# A lower bound from separate bonds, with squares for the couplings between them: 6 electrons in 6 orbitals of glycolic acid with its C2–C3 bond stretched to 3.15 Å

Glycolic acid (C₂H₄O₃, SMILES OCC(=O)O, with its heavy atoms numbered from the left), with its C2–C3 bond stretched from 1.51 to 3.15 Å. Bond lengths in Å: C3–O4 1.20; C2–H7 1.10. We keep 6 electrons in 6 atom-centred combinations of RHF/6-31G orbitals, and freeze the other 34. They are 1 = sp(C2→H7), 2 = s(H7), 3 = p(C2→C3), 4 = sp(C3→C2), 5 = pz(C3), 6 = pz(O4). Only the Coulomb integrals (pp|qq) and the larger exchange integrals (pq|pq) are kept, and the mean field of the others is included in h. Off-diagonal elements of h that are smaller than 20 millihartree are dropped.

H = Σ h_pq E_pq + ½ Σ (pq|rs) (E_pq E_rs − δ_qr E_ps), where E_pq = a†_p↑ a_q↑ + a†_p↓ a_q↓. It is defined by these rounded integrals, in units of 5 millihartree, with h_pq = h_qp and (pq|rs) = (qp|rs) = (rs|pq). Any others are zero.
h11 = −395, h22 = −318, h33 = −374, h44 = −403, h55 = −361, h66 = −386, h12 = −81, h13 = −10, h23 = 8, h34 = −21, h56 = −35
(11|11) = 163, (11|22) = 99, (11|33) = 108, (11|44) = 40, (11|55) = 32, (11|66) = 26, (22|22) = 163, (22|33) = 66, (22|44) = 33, (22|55) = 28, (22|66) = 23, (33|33) = 103, (33|44) = 48, (33|55) = 40, (33|66) = 37, (44|44) = 131, (44|55) = 109, (44|66) = 63, (55|55) = 125, (55|66) = 73, (66|66) = 161
(13|13) = 11, (45|45) = 14

Proved bounds are rounded outwards, the gaps between them come from the printed numbers, and a number after “at most” is rounded up. Means, estimates and other approximate numbers below are rounded one at a time, so a list of them can miss its exact total in the last digit, and one that shows as zero may just be small. The bounds and gains that are used to compare choices come from unrounded coefficients, so a proof with rounded ones can differ from them. Choices that are combined are tuned again together, so their gains do not simply add.

The aim is to bound the lowest energy E of 6 electrons from below, while solving nothing larger than two orbitals. Write E12 for E_pq with p = 1 and q = 2, n1 = E11, T12 = E12 + E21, d1 = n1 (n1 − 1)/2 for double occupation, and |X|² = X†X.

An exchange integral K = (pq|pq) contributes −½ K n_p n_q − 2K S_p·S_q + K P_pq to H, where S_p is the spin in orbital p and P_pq = (E_pq² + E_qp²)/2 moves a pair. Between fragments, count its first term as part of the Coulomb repulsion.

## Choosing the fragments

Keep together pairs of orbitals that form bonds in the Hartree–Fock state, and give each fragment the number of electrons that it has there, rounded:
A: orbitals 1 and 2, joined by h12 = −81, with two electrons
B: orbitals 3 and 4, joined by h34 = −21, with two electrons
C: orbitals 5 and 6, joined by h56 = −35, with two electrons
Solving each bond in the mean field of the rest gives occupations near m = (1.1, 0.9, 0.8, 1.2, 0.6, 1.4). The potential that these put on each orbital from the other fragments is (185.6, 141.4, 247.95, 223.1, 214.8, 154.5). Measure each fragment's excess of electrons Q, and each bond's dipole D, from them:
QA = n1 + n2 − 2, QB = n3 + n4 − 2, QC = n5 + n6 − 2
DA = (n1 − n2)/2 − 0.1, DB = (n3 − n4)/2 + 0.2, DC = (n5 − n6)/2 + 0.4

Then, with the mean field's double counting as the constant,
H = −571.34 + HA + HB + HC + W − 10 T13 + 8 T23 − 22 S1·S3 + 11 P13 − 28 S4·S5 + 14 P45
HA = −209.4 n1 − 176.6 n2 + 163 d1 + 163 d2 + 99 n1 n2 − 81 T12
HB = −126.05 n3 − 179.9 n4 + 103 d3 + 131 d4 + 48 n3 n4 − 21 T34
HC = −146.2 n5 − 231.5 n6 + 125 d5 + 161 d6 + 73 n5 n6 − 35 T56
W = 60.375 QA QB + 27.25 QA QC + 47.75 QA DB + 5.5 QA DC + 60.5 QB QC + 21.75 QB DA + 21 QB DC + 3.5 QC DA − 44 QC DB + 29.5 DA DB + DA DC − 36 DB DC

## A trial state

Each bond's lowest singlet comes from a 3 × 3 matrix. With the electrons created in the order of their orbitals, up before down, the fragments' states are close to
φA = 49|20⟩ + 50|↑↓⟩ − 50|↓↑⟩ + 35|02⟩, with ⟨HA⟩ ≈ −422.32 and ⟨DA²⟩ ≈ 0.40
φB = 16|20⟩ + 50|↑↓⟩ − 50|↓↑⟩ + 40|02⟩, with ⟨HB⟩ ≈ −281.39 and ⟨DB²⟩ ≈ 0.23
φC = 15|20⟩ + 41|↑↓⟩ − 41|↓↑⟩ + 50|02⟩, with ⟨HC⟩ ≈ −359.81 and ⟨DC²⟩ ≈ 0.31
From the unrounded means, their product Φ has an energy of about −1634.86. Mixing in a little of what the couplings do to it, in amounts that are tuned numerically with the whole of H, gives
ψ = (1 − 0.1 DA DB + 0.16 DB DC + 0.07 E13 − 0.05 E23 + 0.02 E31) Φ
and summing exactly over its determinants shows that E ≤ −1636.57.

## A first bound

Each T lies between −2 and 2, so the hops between fragments contribute at least −36. Each P_pq − 2 S_p·S_q is at least −1, as its two parts act on different occupations, so the exchange contributes at least −25. W has only cross terms, and since 2xy ≥ −x² − y², it becomes a sum of squares once enough of each Q² and D² is added. What is added is subtracted from that fragment's Hamiltonian. The amounts are tuned numerically. A Q² costs nothing so long as the fragment still prefers its own number of electrons, but a D² costs its mean value, so the tuning keeps those small.

Completing squares exactly, with the last Q eliminated, confirms that
W + 84.2 QA² + 46.6 QB² + 67.9 QC² + 15.2 DA² + 50.7 DB² + 21.3 DC² ≥ 0.
Subtract from each fragment's Hamiltonian all the terms that were added for it to complete squares, and also μQ, with μ = −44, which changes nothing as the Q add up to zero. Its lowest levels with each number of electrons, rounded down, are then these.

| fragment | 0 | 1 | 2 | 3 | 4 |
| --- | --- | --- | --- | --- | --- |
| A | −424.96 | −407.51 | −428.58 | −344.51 | −298.96 |
| B | −276.43 | −285.17 | −296.69 | −284.42 | −286.33 |
| C | −363.01 | −358.37 | −366.66 | −348.73 | −364.41 |

Adding the lowest of each gives E ≥ −571.34 − 36 − 25 − 428.58 − 296.69 − 366.66 = −1724.27.

The lower bound is at most 87.70 below the upper bound. Evaluating each nonnegative part in ψ shows where that slack lies.

| part | slack |
| --- | --- |
| the bound on the hops | 34.24 |
| the bound on the exchange | 25.02 |
| the quadratic form | 23.52 |
| fragment A, above its lowest level | 0.77 |
| fragment B, above its lowest level | 3.71 |
| fragment C, above its lowest level | 0.44 |

## What to improve

The couplings lower the energy from Φ to ψ by only about 1.71, as they act at second order, while this bound pays for them at first order. The cure is to use squares whose large part gives zero on Φ.

For the hops, it may help to use each bond's bonding and antibonding orbitals, which are nearly full and nearly empty unless the bond is stretched. Name them after the bond, with a star for antibonding. Before normalizing, simple ones are
A = (1, 1) and A* = (1, −1) on orbitals 1 and 2, with ⟨nA*⟩ ≈ 0.03 in φA
B = (3, 4) and B* = (4, −3) on orbitals 3 and 4, with ⟨nB*⟩ ≈ 0.16 in φB
C = (3, 4) and C* = (4, −3) on orbitals 5 and 6, with ⟨nC*⟩ ≈ 0.05 in φC
Between the normalized orbitals, the hops are
−(6/√50) T(A, B) − (8/√50) T(A, B*) − (54/√50) T(A*, B) − (72/√50) T(A*, B*)

With the best coefficients, better squares would gain this much (computed, not proved).

| better squares for | gain |
| --- | --- |
| the hops as they stand | 22.45 |
| the hops in terms of bonding and antibonding orbitals | 33.55 |
| the exchange | 19.08 |
| the dipoles | 22.25 |

Combined with the exchange and the dipoles, the two ways of treating the hops would gain about 63.14 and 72.98 in all, when tuned together. Treat the hops in terms of bonding and antibonding orbitals, the exchange and the dipoles.

Besides rounding, two things can make a proof fall short: its tuning leaves safety margins, and it doesn't split a coupling between two fragments if either unrounded part would be under a fifth of it.

## Squares for the hops that Pauli's principle blocks

A hop τ T between two nearly full orbitals p and q can hardly act. Summing over spin, |α a_p† − τ a_q†|²/α = τ T_pq + α (2 − n_p) + (τ²/α)(2 − n_q), in which both new terms nearly vanish on Φ. Between two nearly empty orbitals, use |α a_p + τ a_q|²/α in the same way. With α tuned, and rounding up,
−(6/√50) T(A, B) + 1.5(2 − nA) + 0.48(2 − nB) ≥ 0
−(72/√50) T(A*, B*) + 25 nA* + 4.15 nB* ≥ 0

Bond B doesn't fit that premise well: 2 − nB and nB* both have a mean of about 0.16 in Φ, so its terms don't nearly vanish, and its squares, though still valid, can leave more slack.

## Squares for the charge transfer

Let [Q > 0] and [Q < 0] project on too many and too few electrons in the fragment of orbital p. Removing an electron from p either starts from Q > 0 or ends at Q < 0, so, summing over spin,
|α a_p [Q > 0] + τ a_q|²/α + |α′ a_p† [Q < 0] − τ a_q†|²/α′ = τ T_pq + α n_p [Q > 0] + (τ²/α) n_q + α′ (2 − n_p) [Q < 0] + (τ²/α′)(2 − n_q).
The terms with α and α′ act only on ionized fragments, whose levels have room to come down. A hop's coefficient can be split into a part τ for each of its ends, to use the room in both fragments. With tuned values, and rounding up,
−(8/√50) T(A, B*) + 8.3 nB* [QB > 0] + 0.16 nA + 3.3(2 − nB*) [QB < 0] + 0.39(2 − nA) ≥ 0
−(54/√50) T(A*, B) + 72 nA* [QA > 0] + 0.81 nB + 14.5(2 − nA*) [QA < 0] + 4.03(2 − nB) ≥ 0

## Squares for the exchange

The spin S_p of one orbital in a bond turns the bond's singlet into its triplet. So does the anti-Hermitian spin current S_pq − S_qp, where S_pq = ½ a_p† σ a_q with σ the Pauli matrices. A combination Y of the two annihilates the singlet if, apart from its sign, the current's coefficient is the covalent amplitude divided by the sum of the ionic ones. Rounding that gives
Y1 = S1 − 0.6(S12 − S21)
Y5 = S5 − 0.63(S56 − S65)

For a spin S_r in another fragment, summing over components, |α Y_p + ½ τ S_r|²/α = τ S_p·S_r + α |Y_p|² + (τ²/4α) S_r², and α can grow until an excited level of p's fragment comes down to its ground state. With tuned values, and rounding up,
−22 S1·S3 + 45|Y1|² + 2.69 S3² ≥ 0
−28 S4·S5 + 45.7|Y5|² + 4.29 S4² ≥ 0

Removing a pair from orbital p, with b_p = a_p↓ a_p↑, either starts from Q > 0 in its fragment or ends at Q < −1. With brackets for the projectors on these, and e_p = 1 − n_p + d_p for an empty orbital, the squares |α b_p [Q > 0] + τ b_q|²/α + |α′ b_p† [Q < −1] + τ b_q†|²/α′ give, after rounding up,
11 P13 + 12.7 d1 [QA > 0] + 9.53 d3 + 87 e1 [QA < −1] + 1.4 e3 ≥ 0
5 P45 + 11 d4 [QB > 0] + 2.28 d5 + 36 e4 [QB < −1] + 0.7 e5 ≥ 0
9 P45 + 48 d5 [QC > 0] + 1.69 d4 + 45 e5 [QC < −1] + 1.8 e4 ≥ 0

## Squares for the dispersion

Give half of each product of two dipoles to each of its bonds. The terms of W with a dipole are then Σ D V, where the fields are
VA = 21.75 QB + 3.5 QC + 14.75 DB + 0.5 DC
VB = 47.75 QA − 44 QC + 14.75 DA − 18 DC
VC = 5.5 QA + 21 QB + 0.5 DA − 18 DB
D doesn't vanish on a bond's state φ, but the anti-Hermitian current E_pq − E_qp excites φ in nearly the same way. So R = D + y (E_pq − E_qp) nearly annihilates it, when y minimizes the length of Rφ:
RA = DA − 0.41(E12 − E21), with ⟨|RA|²⟩ ≈ 0.002 in φA
RB = DB − 0.26(E34 − E43), with ⟨|RB|²⟩ ≈ 0.016 in φB
RC = DC − 0.34(E56 − E65), with ⟨|RC|²⟩ ≈ 0.015 in φC
The current drops out of the cross term of the square w |R + V/2w|² = w |R|² + D V + V²/4w, because it commutes with V. That replaces D V by −V²/4w, a polarization energy, and subtracts w |R|² from the bond's Hamiltonian. So w can grow until that brings one of the bond's other levels down to φ. Tuning all the coefficients together gives w = 33.3 for A, w = 54.1 for B and w = 27.1 for C. What is left of W is its terms with two Q, which we call W′.

## The improved bound

Completing squares exactly, with the last Q eliminated, confirms that
W′ − VA²/133.2 − VB²/216.4 − VC²/108.4 + 51.8 QA² + 34.4 QB² + 53.4 QC² + 4.4 DA² + 5.5 DB² + 6.2 DC² ≥ 0.
Subtract from each fragment's Hamiltonian all the terms that were added for it to complete squares, and also μQ, with μ = −47, which changes nothing as the Q add up to zero. Its lowest levels with each number of electrons, rounded down, are then these.

| fragment | 0 | 1 | 2 | 3 | 4 |
| --- | --- | --- | --- | --- | --- |
| A | −421.36 | −423.89 | −425.36 | −423.36 | −370.60 |
| B | −288.81 | −289.25 | −292.29 | −291.01 | −280.63 |
| C | −358.63 | −350.36 | −362.59 | −361.97 | −352.61 |

Adding the lowest of each gives E ≥ −571.34 − 425.36 − 292.29 − 362.59 = −1651.58.

The lower bound is at most 15.01 below the upper bound. Evaluating each nonnegative part in ψ shows where that slack lies.

| part | slack |
| --- | --- |
| the squares for T(A, B) | 0.13 |
| the squares for T(A, B*) | 0.31 |
| the squares for T(A*, B) | 1.14 |
| the squares for T(A*, B*) | 1.20 |
| the squares for S1·S3 | 1.50 |
| the squares for P13 | 0.75 |
| the squares for S4·S5 | 2.38 |
| the squares for P45 | 0.84 |
| the square with RA | 0.26 |
| the square with RB | 1.23 |
| the square with RC | 0.77 |
| the quadratic form | 3.08 |
| fragment A, above its lowest level | 0.32 |
| fragment B, above its lowest level | 0.94 |
| fragment C, above its lowest level | 0.17 |
| rounding of the total and of the rows above | −0.01 |

## Result

So −1651.58 ≤ E ≤ −1636.57 is proved for this Hamiltonian. The window is 15.01 wide (about 75 millihartree). Diagonalizing in floating point gives E ≈ −1637.68, which isn't part of the proof.

# The same method for 6 electrons in 6 orbitals of glycolic acid with its C2–C3 bond stretched to 1.80 Å

Glycolic acid (C₂H₄O₃, SMILES OCC(=O)O, with its heavy atoms numbered from the left), with its C2–C3 bond stretched from 1.51 to 1.80 Å. Bond lengths in Å: C3–O4 1.20; C2–H7 1.10. We keep 6 electrons in 6 atom-centred combinations of RHF/6-31G orbitals, and freeze the other 34. They are 1 = sp(C2→H7), 2 = s(H7), 3 = sp(C2→C3), 4 = sp(C3→C2), 5 = p(C3), 6 = p(O4). Only the Coulomb integrals (pp|qq) and the larger exchange integrals (pq|pq) are kept, and the mean field of the others is included in h. Off-diagonal elements of h that are smaller than 20 millihartree are dropped.

H = Σ h_pq E_pq + ½ Σ (pq|rs) (E_pq E_rs − δ_qr E_ps), where E_pq = a†_p↑ a_q↑ + a†_p↓ a_q↓. It is defined by these rounded integrals, in units of 5 millihartree, with h_pq = h_qp and (pq|rs) = (qp|rs) = (rs|pq). Any others are zero.
h11 = −469, h22 = −362, h33 = −477, h44 = −490, h55 = −423, h66 = −412, h12 = −80, h13 = −12, h14 = −10, h15 = −11, h23 = −5, h24 = −8, h34 = −60, h56 = −36
(11|11) = 162, (11|22) = 99, (11|33) = 123, (11|44) = 67, (11|55) = 53, (11|66) = 37, (22|22) = 163, (22|33) = 72, (22|44) = 48, (22|55) = 42, (22|66) = 31, (33|33) = 140, (33|44) = 85, (33|55) = 64, (33|66) = 46, (44|44) = 156, (44|55) = 120, (44|66) = 68, (55|55) = 126, (55|66) = 73, (66|66) = 161
(13|13) = 13, (45|45) = 15

The aim is to bound the lowest energy E of 6 electrons from below, while solving nothing larger than two orbitals.

## Choosing the fragments

Keep together pairs of orbitals that form bonds in the Hartree–Fock state, and give each fragment the number of electrons that it has there, rounded:
A: orbitals 1 and 2, joined by h12 = −80, with two electrons
B: orbitals 3 and 4, joined by h34 = −60, with two electrons
C: orbitals 5 and 6, joined by h56 = −36, with two electrons
Solving each bond in the mean field of the rest gives occupations near m = (1.1, 0.9, 0.9, 1.1, 0.7, 1.3). The potential that these put on each orbital from the other fragments is (263.75, 187.3, 297.55, 284.05, 277.45, 184.8). Measure each fragment's excess of electrons Q, and each bond's dipole D, from them:
QA = n1 + n2 − 2, QB = n3 + n4 − 2, QC = n5 + n6 − 2
DA = (n1 − n2)/2 − 0.1, DB = (n3 − n4)/2 + 0.1, DC = (n5 − n6)/2 + 0.3

Then, with the mean field's double counting as the constant,
H = −736.7 + HA + HB + HC + W − 12 T13 − 10 T14 − 11 T15 − 5 T23 − 8 T24 − 26 S1·S3 + 13 P13 − 30 S4·S5 + 15 P45
HA = −205.25 n1 − 174.7 n2 + 162 d1 + 163 d2 + 99 n1 n2 − 80 T12
HB = −179.45 n3 − 205.95 n4 + 140 d3 + 156 d4 + 85 n3 n4 − 60 T34
HC = −145.55 n5 − 227.2 n6 + 126 d5 + 161 d6 + 73 n5 n6 − 36 T56
W = 75.875 QA QB + 40.75 QA QC + 36.75 QA DB + 13.5 QA DC + 72.625 QB QC + 31.75 QB DA + 31.25 QB DC + 8.5 QC DA − 35.25 QC DB + 25.5 DA DB + 5 DA DC − 26.5 DB DC

## A trial state

Each bond's lowest singlet comes from a 3 × 3 matrix. With the electrons created in the order of their orbitals, up before down, the fragments' states are close to
φA = 48|20⟩ + 50|↑↓⟩ − 50|↓↑⟩ + 35|02⟩, with ⟨HA⟩ ≈ −414.31 and ⟨DA²⟩ ≈ 0.40
φB = 34|20⟩ + 50|↑↓⟩ − 50|↓↑⟩ + 44|02⟩, with ⟨HB⟩ ≈ −393.78 and ⟨DB²⟩ ≈ 0.37
φC = 16|20⟩ + 43|↑↓⟩ − 43|↓↑⟩ + 50|02⟩, with ⟨HC⟩ ≈ −355.27 and ⟨DC²⟩ ≈ 0.31
From the unrounded means, their product Φ has an energy of about −1900.06. Mixing in a little of what the couplings do to it, in amounts that are tuned numerically with the whole of H, gives
ψ = (1 − 0.07 DA DB + 0.09 DB DC + 0.03 E13 + 0.02 E14 + 0.03 E15 + 0.01 E24 − 0.02 E25 + 0.03 E31 + 0.02 E32 + 0.02 E41 + 0.02 E42 + 0.04 E51 + 0.02 E52) Φ
and summing exactly over its determinants shows that E ≤ −1901.55.

## A first bound

Each T lies between −2 and 2, so the hops between fragments contribute at least −92. Each P_pq − 2 S_p·S_q is at least −1, as its two parts act on different occupations, so the exchange contributes at least −28.

Completing squares exactly, with the last Q eliminated, confirms that
W + 85.1 QA² + 42.6 QB² + 67.1 QC² + 17.3 DA² + 38.6 DB² + 21.4 DC² ≥ 0.
Subtract from each fragment's Hamiltonian all the terms that were added for it to complete squares, and also μQ, with μ = −39, which changes nothing as the Q add up to zero. Its lowest levels with each number of electrons, rounded down, are then these.

| fragment | 0 | 1 | 2 | 3 | 4 |
| --- | --- | --- | --- | --- | --- |
| A | −418.58 | −399.72 | −421.45 | −341.25 | −301.48 |
| B | −248.79 | −345.07 | −409.60 | −333.76 | −227.59 |
| C | −348.33 | −349.55 | −362.22 | −344.78 | −358.83 |

Adding the lowest of each gives E ≥ −736.7 − 92 − 28 − 421.45 − 409.6 − 362.22 = −2049.97.

The lower bound is at most 148.42 below the upper bound.

| part | slack |
| --- | --- |
| the bound on the hops | 90.42 |
| the bound on the exchange | 28.01 |
| the quadratic form | 27.22 |
| fragment A, above its lowest level | 0.55 |
| fragment B, above its lowest level | 1.72 |
| fragment C, above its lowest level | 0.49 |
| rounding of the total and of the rows above | 0.01 |

## What to improve

The couplings lower the energy from Φ to ψ by only about 1.49, as they act at second order, while this bound pays for them at first order.

For the hops, it may help to use each bond's bonding and antibonding orbitals, which are nearly full and nearly empty unless the bond is stretched. Before normalizing, simple ones are
A = (1, 1) and A* = (1, −1) on orbitals 1 and 2, with ⟨nA*⟩ ≈ 0.03 in φA
B = (1, 1) and B* = (1, −1) on orbitals 3 and 4, with ⟨nB*⟩ ≈ 0.04 in φB
C = (3, 4) and C* = (4, −3) on orbitals 5 and 6, with ⟨nC*⟩ ≈ 0.06 in φC
Between the normalized orbitals, the hops are
−17.5 T(A, B) + 0.5 T(A, B*) − 4.5 T(A*, B) − 2.5 T(A*, B*) − (33/√50) T(A, C) − (44/√50) T(A, C*) − (33/√50) T(A*, C) − (44/√50) T(A*, C*)

With the best coefficients, better squares would gain this much (computed, not proved).

| better squares for | gain |
| --- | --- |
| the hops as they stand | 48.04 |
| the hops in terms of bonding and antibonding orbitals | 83.93 |
| the exchange | 22.55 |
| the dipoles | 26.87 |

Combined with the exchange and the dipoles, the two ways of treating the hops would gain about 98.42 and 131.20 in all, when tuned together. Treat the hops in terms of bonding and antibonding orbitals, the exchange and the dipoles.

## Squares for the hops that Pauli's principle blocks

With α tuned, and rounding up,
−17.5 T(A, B) + 19.9(2 − nA) + 15.39(2 − nB) ≥ 0
−2.5 T(A*, B*) + 3.2 nA* + 1.96 nB* ≥ 0
−(33/√50) T(A, C) + 4.39(2 − nA) + 4.97(2 − nC) ≥ 0
−(44/√50) T(A*, C*) + 9.05 nA* + 4.28 nC* ≥ 0

## Squares for the charge transfer

With tuned values, and rounding up,
0.5 T(A, B*) + 7.2 nB* [QB > 0] + 0.04 nA + 0.95(2 − nB*) [QB < 0] + 0.27(2 − nA) ≥ 0
−1.5 T(A*, B) + 15 nA* [QA > 0] + 0.15 nB + 1.9(2 − nA*) [QA < 0] + 1.19(2 − nB) ≥ 0
−3 T(A*, B) + 6.8 nB [QB > 0] + 1.33 nA* + 20(2 − nB) [QB < 0] + 0.45(2 − nA*) ≥ 0
−(35/√50) T(A, C*) + 13 nA [QA > 0] + 1.89 nC* + 24(2 − nA) [QA < 0] + 1.03(2 − nC*) ≥ 0
−(9/√50) T(A, C*) + 6.1 nC* [QC > 0] + 0.27 nA + 3.7(2 − nC*) [QC < 0] + 0.44(2 − nA) ≥ 0
−(14/√50) T(A*, C) + 21 nA* [QA > 0] + 0.19 nC + 2.1(2 − nA*) [QA < 0] + 1.87(2 − nC) ≥ 0
−(19/√50) T(A*, C) + 2.07 nC [QC > 0] + 3.5 nA* + 30(2 − nC) [QC < 0] + 0.25(2 − nA*) ≥ 0

## Squares for the exchange

The spin S_p of one orbital in a bond turns the bond's singlet into its triplet. So does the anti-Hermitian spin current S_pq − S_qp, where S_pq = ½ a_p† σ a_q with σ the Pauli matrices. A combination Y of the two annihilates the singlet if, apart from its sign, the current's coefficient is the covalent amplitude divided by the sum of the ionic ones. Rounding that gives
Y1 = S1 − 0.6(S12 − S21)
Y4 = S4 + 0.64(S34 − S43)
Y5 = S5 − 0.65(S56 − S65)

With tuned values, and rounding up,
−26 S1·S3 + 43.7|Y1|² + 3.87 S3² ≥ 0
−18 S4·S5 + 25.7|Y4|² + 3.16 S5² ≥ 0
−12 S4·S5 + 19|Y5|² + 1.9 S4² ≥ 0

Removing a pair from orbital p, with b_p = a_p↓ a_p↑, either starts from Q > 0 in its fragment or ends at Q < −1. With brackets for the projectors on these, and e_p = 1 − n_p + d_p for an empty orbital, the squares |α b_p [Q > 0] + τ b_q|²/α + |α′ b_p† [Q < −1] + τ b_q†|²/α′ give
13 P13 + 34.3 d1 [QA > 0] + 4.93 d3 + 106 e1 [QA < −1] + 1.6 e3 ≥ 0
7 P45 + 23 d4 [QB > 0] + 2.14 d5 + 50 e4 [QB < −1] + 0.98 e5 ≥ 0
8 P45 + 25 d5 [QC > 0] + 2.56 d4 + 77 e5 [QC < −1] + 0.84 e4 ≥ 0

## Squares for the dispersion

The terms of W with a dipole are then Σ D V, where the fields are
VA = 31.75 QB + 8.5 QC + 12.75 DB + 2.5 DC
VB = 36.75 QA − 35.25 QC + 12.75 DA − 13.25 DC
VC = 13.5 QA + 31.25 QB + 2.5 DA − 13.25 DB
D doesn't vanish on a bond's state φ, but the anti-Hermitian current E_pq − E_qp excites φ in nearly the same way. So R = D + y (E_pq − E_qp) nearly annihilates it, when y minimizes the length of Rφ:
RA = DA − 0.41(E12 − E21), with ⟨|RA|²⟩ ≈ 0.001 in φA
RB = DB − 0.39(E34 − E43), with ⟨|RB|²⟩ ≈ 0.001 in φB
RC = DC − 0.33(E56 − E65), with ⟨|RC|²⟩ ≈ 0.017 in φC
Tuning all the coefficients together gives w = 37.1 for A, w = 82.1 for B and w = 34.7 for C.

## The improved bound

Completing squares exactly, with the last Q eliminated, confirms that
W′ − VA²/148.4 − VB²/328.4 − VC²/138.8 + 38.3 QA² + 55.1 QB² + 36.1 QC² + 2.7 DA² + 4 DB² + 3 DC² ≥ 0.
Subtract from each fragment's Hamiltonian all the terms that were added for it to complete squares, and also μQ, with μ = −24, which changes nothing as the Q add up to zero. Its lowest levels with each number of electrons, rounded down, are then these.

| fragment | 0 | 1 | 2 | 3 | 4 |
| --- | --- | --- | --- | --- | --- |
| A | −415.00 | −417.59 | −419.11 | −416.22 | −311.58 |
| B | −396.77 | −399.20 | −401.23 | −400.02 | −370.78 |
| C | −356.92 | −360.07 | −362.09 | −360.89 | −322.50 |

Adding the lowest of each gives E ≥ −736.7 − 419.11 − 401.23 − 362.09 = −1919.13.

The lower bound is at most 17.58 below the upper bound.

| part | slack |
| --- | --- |
| the squares for T(A, B) | 1.18 |
| the squares for T(A, B*) | 0.10 |
| the squares for T(A*, B) | 1.00 |
| the squares for T(A*, B*) | 0.17 |
| the squares for T(A, C) | 0.41 |
| the squares for T(A, C*) | 1.93 |
| the squares for T(A*, C) | 0.80 |
| the squares for T(A*, C*) | 0.47 |
| the squares for S1·S3 | 1.82 |
| the squares for P13 | 1.12 |
| the squares for S4·S5 | 2.26 |
| the squares for P45 | 1.23 |
| the square with RA | 0.26 |
| the square with RB | 0.16 |
| the square with RC | 0.84 |
| the quadratic form | 2.25 |
| fragment A, above its lowest level | 0.67 |
| fragment B, above its lowest level | 0.46 |
| fragment C, above its lowest level | 0.42 |
| rounding of the total and of the rows above | 0.03 |

## Result

So −1919.13 ≤ E ≤ −1901.55 is proved for this Hamiltonian. The window is 17.58 wide (about 88 millihartree). Diagonalizing in floating point gives E ≈ −1902.40, which isn't part of the proof.